Casimir inequalities for the spin-1 Heisenberg chain of corner-sharing hexagons

Each cell n ∈ ℤ has spins aₙ, bₙ, cₙ, dₙ and fₙ of length 1 (ħ = 1), and

H = Σₙ [4 (aₙ·bₙ + aₙ·cₙ + dₙ·aₙ₊₁ + fₙ·aₙ₊₁) + 3 (bₙ·dₙ + cₙ·fₙ)].

Bound the ground-state energy per cell, e, in exact rationals by adding angular momenta.

Bounds and percentage ranges are rounded outwards (lower ends down, upper ends up), but a fraction's decimal after ≈ is rounded to the nearest. The gap and percentages come from the printed bounds.

Averaged over n, let x = ⟨aₙ·bₙ + aₙ·cₙ + dₙ·aₙ₊₁ + fₙ·aₙ₊₁⟩/4 and y = ⟨bₙ·dₙ + cₙ·fₙ⟩/2, so that e = 16x + 6y. A block here is two groups of spins, with one coupling inside each and one between them. The pairs in a group of total length A add up to [A(A + 1) − Σs(s + 1)]/2, and groups of lengths A ≥ B have a scalar product in [−B(A + 1), AB]. A block's lowest level, averaged over its images under the lattice's symmetries, is a linear inequality on the means, and a linear program combines these.

Single bonds give x ≥ −2 and y ≥ −2, so e ≥ −32 − 12 = −44.

Blocks of three spins:
- a₁·(b₁ + c₁) ≥ −1×(2 + 1), so x ≥ −3/2 (the last optimum had −2).
- b₁·(a₁ + d₁) ≥ −1×(2 + 1), so x + y ≥ −3 (was −4).
Then e = 10x + 6(x + y) ≥ −15 − 18 = −33. An optimal point is x = −3/2, y = −3/2.

Blocks of four spins:
- a₂·(d₁ + f₁ + b₂) ≥ −1×(3 + 1), so x ≥ −4/3 (was −3/2).
Then e = 10x + 6(x + y) ≥ −40/3 − 18 = −94/3 ≈ −31.3333. An optimal point is x = −4/3, y = −5/3.

Blocks of five spins:
- a₂·(d₁ + f₁ + b₂ + c₂) ≥ −1×(4 + 1), so x ≥ −5/4 (was −4/3).
Then e = 10x + 6(x + y) ≥ −25/2 − 18 = −61/2 = −30.5. An optimal point is x = −5/4, y = −7/4. Such blocks of six gain nothing in x and y alone.

All two-group blocks of up to six among seven consecutive spins (ordered a₁, b₁, c₁, d₁, f₁, a₂, …), with 12 unknowns, stay at −61/2.

From above, take products of blocks in which two groups at full length are coupled to their least total spin. The projection theorem gives the moments, and a bond between blocks has their product. Periods of 1 and 2 cells were searched.
- Single spins, repeated every two cells: point a₁, d₁, f₁, b₂, c₂ up and b₁, c₁, a₂, d₂, f₂ down. Then x = −1 and y = −1, so e ≤ −22.
- Pairs: nothing lower was found.
- Up to five spins, repeated every two cells: couple d₁ + f₁ + b₂ + c₂ (spin 4) with a₂ to total spin 3, pointing down, so that, for example, ⟨d₁·a₂⟩ = −5/4, ⟨dᶻ₁⟩ = −15/16 and ⟨aᶻ₂⟩ = 3/4; likewise d₂ + f₂ + b₃ + c₃ with a₃, pointing up. Then x = −5/4 and y = −225/256, so e ≤ −3235/128 ≈ −25.2734.

Numerically, weighted clusters of 8 spins certify e ≥ −28.571 (0.1 s for the best cluster tried), and a matrix-product state of bond dimension 32 certifies e ≤ −27.729 (1 s). The gap between the rational bounds −61/2 and −3235/128 is 5.227, about 19% of |e| ≈ 27.729. By the numerical bounds, the rational lower bound's own error is 36 to 54% of that gap.

The matrix-product state has x = −1.1806 and y = −1.4733 (uncertified). Its excess over −61/2, which includes its own error, is the sum of each inequality's slack times its multiplier:

inequality | slack | multiplier | product
x ≥ −5/4 | 0.0694 | 10 | 0.6940
x + y ≥ −3 | 0.3461 | 6 | 2.0766

These products, from the rounded means, add up to 2.7706.

With coupling J on the y bonds, e = 16x + 2Jy. The inequalities above give:

J | optimal x, y | e ≥
0 to 8 | −5/4, −7/4 | −20 − (7/2)J
8 to 16 | −1, −2 | −16 − 4J